The 5fπ level of PO²²⁺ at R = 0.8 bohr

An electron in ℝ³ has H = −½Δ − 15/r_A − 8/r_B in atomic units, with A and B fixed 0.8 apart. In ξ = (r_A+r_B)/0.8 and η = (r_B−r_A)/0.8, 5fπ has axial angular momentum m = 1, one node in ξ and 2 nodes in η. We enclose the 5fπ eigenvalue E.

Bounds are rounded outwards (lower ones down, upper ones up). Gaps and percentages come from the printed numbers, unless stated otherwise.

At R = 0 the level is the 5f state of charge 23, at −529/50. 3pπ, 4dπ and 5fπ never cross, so at large R they end at −25/2 (n = 3 on A), −225/32 (n = 4 on A) and −9/2 (n = 5 on A), 5fπ with parabolic numbers n₁ = 1, n₂ = 2.

With E = −(25/8)p², 2r_Ar_B(H−E) splits into
X = −∂(ξ²−1)∂ + 1/(ξ²−1) + p²(ξ²−1) − 18.4ξ on ξ > 1 and Y = −∂(1−η²)∂ + 1/(1−η²) + p²(1−η²) − 5.6η on |η| < 1.
Let α be X's second eigenvalue, and β Y's third. Both grow with p, and they cancel at the p of 5fπ. So any p and λ with α ≥ λ ≥ −β prove E ≥ −(25/8)p², and the reverse inequalities prove the reverse.

For a lower bound take p = 1.91 and λ = −14.1, and put ν = 18.4/2p = 920/191 and x = 3.82(ξ−1). Expand in Laguerre functions, f = √x e^(−x/2) Σ cₖLₖ⁽¹⁾(x), whose squared norms go as the binomials C(k+1,1). X is the diagonal 7.64(k+1) − ν(ν−1) − 18.4, plus D†D with D = x d/dx + x/2 − 729/191, minus 1.91/(x+7.64). D†D is a sum of squares that link neighbouring k. The last term is −1/4 plus more squares, since f²x/(x+7.64) is the minimum of (f−d)² + xd²/7.64 over a second series d with coefficients dₖ. Dropping the squares that reach k ≥ 4 can only lower X + 14.1. It leaves a diagonal tail ≥ 15.2 and this form, exact in the proof and rounded here:
−15.29c₀² − 15.31c₁² − 0.04309c₂² + 30.50c₃² + (3.317c₀ + 2c₁)² + 2(2.317c₁ + 3c₂)² + 3(1.317c₂ + 4c₃)² + 0.25(c₀ − d₀)² + 0.5(c₁ − d₁)² + 0.75(c₂ − d₂)² + (c₃ − d₃)² + 0.06545(d₀ − d₁)² + 0.1963(d₁ − d₂)² + 0.3927(d₂ − d₃)².
Gaussian elimination, here and below on the exact form, gives the pivots 0.315 (d₀), −4.24 (c₀), 0.749 (d₁), 9.85 (c₁), 1.29 (d₂), 4.07 (c₂), 1.27 (d₃), 18.0 (c₃). Each negative one counts an eigenvalue under λ, and with one negative pivot, α ≥ −14.1.

On series Σ (2l+1)uₗPₗ⁽¹⁾(η) of associated Legendre functions, Y − 14.1 has the form Σ C(l+1,2)[(2l+1)(l²+l−19.7)uₗ² + 5.6(l+2)(uₗ−uₗ₊₁)² + 3.6481(l+2)(l+3)(uₗ−uₗ₊₂)²/(2l+3)]. Dropping the squares that reach l ≥ 7 leaves a tail ≥ 36.3 and this symmetric 6×6 band matrix:
l | diagonal | to l+1 | to l+2 | pivot
1 | −27.54 | −16.8 | −8.755 | −27.5
2 | −90.23 | −67.2 | −31.27 | −80.0
3 | −6.483 | −168 | −72.96 | 44.1
4 | 701.6 | −336 | −139.3 | 245
5 | 2696 | −588 | – | 1234
6 | 6815 | – | – | 6059
With 2 negative pivots, β ≥ 14.1 and E ≥ −(25/8)(1.91)² ≥ −11.41.

For an upper bound keep every square, but set the coefficients with k ≥ 4 or l ≥ 7 to zero, which can only raise α and β. At p = 1.89, λ = −14.3 and ν = 920/189, X + 14.3 gives
−15.62c₀² − 16.11c₁² − 1.491c₂² + 28.25c₃² + (3.368c₀ + 2c₁)² + 2(2.368c₁ + 3c₂)² + 3(1.368c₂ + 4c₃)² + 4(0.3677c₃)² + 0.25(c₀ − d₀)² + 0.5(c₁ − d₁)² + 0.75(c₂ − d₂)² + (c₃ − d₃)² + 0.06614(d₀ − d₁)² + 0.1984(d₁ − d₂)² + 0.3968(d₂ − d₃)² + 0.6614d₃²,
with pivots 0.316 (d₀), −4.22 (c₀), 0.751 (d₁), 9.89 (c₁), 1.29 (d₂), 2.24 (c₂), 1.92 (d₃), −42.3 (c₃), so α < −14.3. Y − 14.3 gives Σ C(l+1,2)[(2l+1)(l²+l−19.9)uₗ² + 5.6(l+2)(uₗ−uₗ₊₁)² + 3.5721(l+2)(l+3)(uₗ−uₗ₊₂)²/(2l+3)]:
l | diagonal | to l+1 | to l+2 | pivot
1 | −28.33 | −16.8 | −8.573 | −28.3
2 | −93.88 | −67.2 | −30.62 | −83.9
3 | −16.58 | −168 | −71.44 | 32.0
4 | 680.0 | −336 | −136.4 | 30.8
5 | 2893 | −588 | – | −11426
6 | 8059 | – | – | 8534
With 3 negative pivots, β < 14.3 and E < −11.16.

Keeping N Laguerre and L Legendre terms, and tuning p, gives these bounds on E. The spreads are the distances between the two bounds on α, and on β, at the true p.
N | L | α spread | β spread | lower | upper | gap/(−E) | time
0 | 0 | – | – | −21.6 | none | – | 5 ms
3 | 4 | 0.5 | 2 | −12.4 | −11.0 | 12% | 8 ms
4 | 6 | 0.002 | 0.01 | −11.2912 | −11.2821 | 0.081% | 10 ms
5 | 8 | 1×10⁻⁵ | 1×10⁻⁵ | −11.282886 | −11.282871 | 0.00013% | 10 ms
6 | 10 | 3×10⁻⁷ | 3×10⁻⁹ | −11.28287538 | −11.28287518 | 1.8×10⁻⁶% | 10 ms
The first row, with no squares, solves 8p + 9.2/p − 84.64/p² = 12.25. With long cuts but one whole group of squares omitted, the bound is −15.2 without 5.6(1−η) (35% too low), −14.8 without D†D (31% too low), −12.6 without p²(1−η²) (12% too low) and −11.327 without the differences of the dₖ (0.39% too low).

Uncertified, the eigenfunctions of X and Y for 5fπ have ⟨ξ⟩ = 2.187, ⟨ξ²⟩ = 5.985, ⟨η⟩ = −0.097 and ⟨η²⟩ = 0.458. So ⟨1/r_A⟩ = (5/2)(2.187 − 0.097)/(5.985 − 0.458) = 0.945, ⟨1/r_B⟩ = (5/2)(2.187 + 0.097)/(5.985 − 0.458) = 1.03. Their unrounded values give ⟨−½Δ⟩ = 11.2 and, by the virial theorem, dE/dR = 0.15.

Changing the number of ξ nodes from 1, cuts that reach a gap of 0.01% before rounding give:
level | ξ, η nodes | p | N | L | E
4fπ | 0, 2 | 2.4 | 3 | 8 | [−18.354, −18.352]
5fπ | 1, 2 | 1.9 | 5 | 7 | [−11.284, −11.282]
6fπ | 2, 2 | 1.6 | 6 | 7 | [−7.6936, −7.6934]
7fπ | 3, 2 | 1.3 | 8 | 7 | [−5.5950, −5.5949]
8fπ | 4, 2 | 1.2 | 12 | 6 | [−4.2565, −4.2560]
Written as −529/(2(n−δ)²), their midpoints have the quantum defects δ ≈ 0.204, 0.158, 0.137, 0.124 and 0.117.